Bounds from concavity in the ionic Hubbard model on the chain at n = 1

Spin-½ electrons move on an infinite one-dimensional lattice with sites A and B in each cell. Each cell's bonds, with the far end's cell offset in brackets, are A–B, B–A(1). Each site has two bonds.

  H = −Σ_bonds t T_ij + Σ_sites [(U/2) q_i² + ε q_i],

with T_ij = Σ_σ (c†_iσ c_jσ + h.c.) and q_i = n_i − 1. Here t = 1 and U = 16; ε = 2 on A; ε = −2 on B. There is n = 1 electron per site, and e is the ground-state energy per site. What do energy bounds at other values of U prove about w = ⟨∂H/∂U⟩ per site, in any ground state at U = 16?

Bounds on e and w are rounded outwards (lower ones down, upper ones up). Gaps come from the printed numbers.

Here w = 0.25⟨q_i² on A⟩ + 0.25⟨q_i² on B⟩, averaged over equivalent terms. The ground state at U = 16 is a trial state at any other U, so e(U) ≤ e(16) + (U − 16)w. A lower bound at a larger U therefore limits w from below, and one at a smaller U from above.

Lower bounds come from Anderson's argument. In a symmetry-averaged state equivalent terms have equal means, so one cell of H − μ Σ q_i has the same mean as any cluster operator h with the same total coefficient for each type of term. That mean is at least the lowest level of h over all particle numbers. The coefficients are optimized on the sites A0 B0 A1 B1, and then on A0 B0 A1 B1 A2 B2 A3, there with T_ij and S_i·S_j allowed on further pairs (S_i the spin at i), in 2 s a point. Sites are named by position, so B1 is site B of cell 1. Upper bounds are from matrix-product states of bond dimension up to 56. The gap between the two is given relative to the energy that the upper bound gains over uncorrelated sites, filled at random so as to minimize just the on-site terms. These have energy 0.

At U = 16, with sites numbered from 1 as listed, the coefficients on four sites, at μ = 0.22, round to
  h = −0.51 T_12 − T_23 − 0.49 T_34 + 0.17 q_1² + 7.83 q_3² + 7.92 q_2² + 0.08 q_4² − 0.07 q_1 + 1.85 q_3 − 2.09 q_2 − 0.13 q_4.
With 0, 1, 2, … electrons the lowest levels are about 16.44, 6.17, 0.12, −0.15, −0.402, −0.395, −0.29, 5.61, 15.56. The proved minimum gives e ≥ −0.4016/2 = −0.2008.

At U = 32, the coefficients on four sites, at μ = −0.159, round to
  h = −0.5 T_12 − T_23 − 0.5 T_34 + 0.064 q_1² + 15.936 q_3² + 15.938 q_2² + 0.062 q_4² + 0.087 q_1 + 2.072 q_3 − 1.912 q_2 + 0.071 q_4.
The levels are about 31.68, 13.58, −0.191, −0.189, −0.191, −0.03, 0.12, 14.06, 32.32. The proved minimum gives e ≥ −0.1911/2 ≥ −0.0956. A separate certificate, not shown, has less rounded coefficients, and its own minimum over all particle numbers gives −0.0955.

The table's other lower bounds, including all those on 7 sites, come from separate certificates that are not shown. Unless stated otherwise, what follows uses the better lower bound in each row.
U | lower bound, 4 sites | lower bound, 7 sites | upper bound | gap
0 | −2.4495 | −2.4322 | – | –
4 | −1.0787 | −1.0032 | – | –
8 | −0.4728 | −0.4135 | −0.4027 | 2.7%
12 | −0.2813 | −0.2545 | – | –
16 | −0.2008 | −0.1849 | −0.1812 | 2.0%
24 | −0.1290 | −0.1203 | – | –
32 | −0.0955 | −0.0894 | −0.0876 | 2.1%
48 | −0.0630 | −0.0593 | – | –
64 | −0.0471 | −0.0444 | – | –

The chords from U = 16 are:
  to 0: w ≤ (−0.1812 + 2.4322)/16 ≤ 0.141
  to 4: w ≤ (−0.1812 + 1.0032)/12 ≤ 0.069
  to 8: w ≤ (−0.1812 + 0.4135)/8 ≤ 0.030
  to 12: w ≤ (−0.1812 + 0.2545)/4 ≤ 0.019
  to 24: w ≥ (−0.1203 + 0.1812)/8 ≥ 0.007
  to 32: w ≥ (−0.0894 + 0.1812)/16 ≥ 0.005
  to 48: w ≥ (−0.0593 + 0.1812)/32 ≥ 0.003
  to 64: w ≥ (−0.0444 + 0.1812)/48 ≥ 0.002
So 0.007 ≤ w ≤ 0.019, from U = 24 and 12. The trial state has 0.012 (uncertified). With four sites the range is 0.006 to 0.026.

At U = 8 the best chords go to 12 and 4: w ≥ (−0.2545 + 0.4027)/4 ≥ 0.037 and w ≤ (−0.4027 + 1.0032)/4 ≤ 0.151, against 0.062 in the trial state.
At U = 32 the best chords go to 48 and 24: w ≥ (−0.0593 + 0.0876)/16 ≥ 0.001 and w ≤ (−0.0876 + 0.1203)/8 ≤ 0.005, against 0.003 in the trial state.
Thus w falls by at least 0.032 from U = 8 to 32. Concavity also fills in the table: e(20) is at least the average of −0.1849 and −0.1203, so at least −0.1526, and at most −0.1812 + 4 × (0.019) ≤ −0.1052.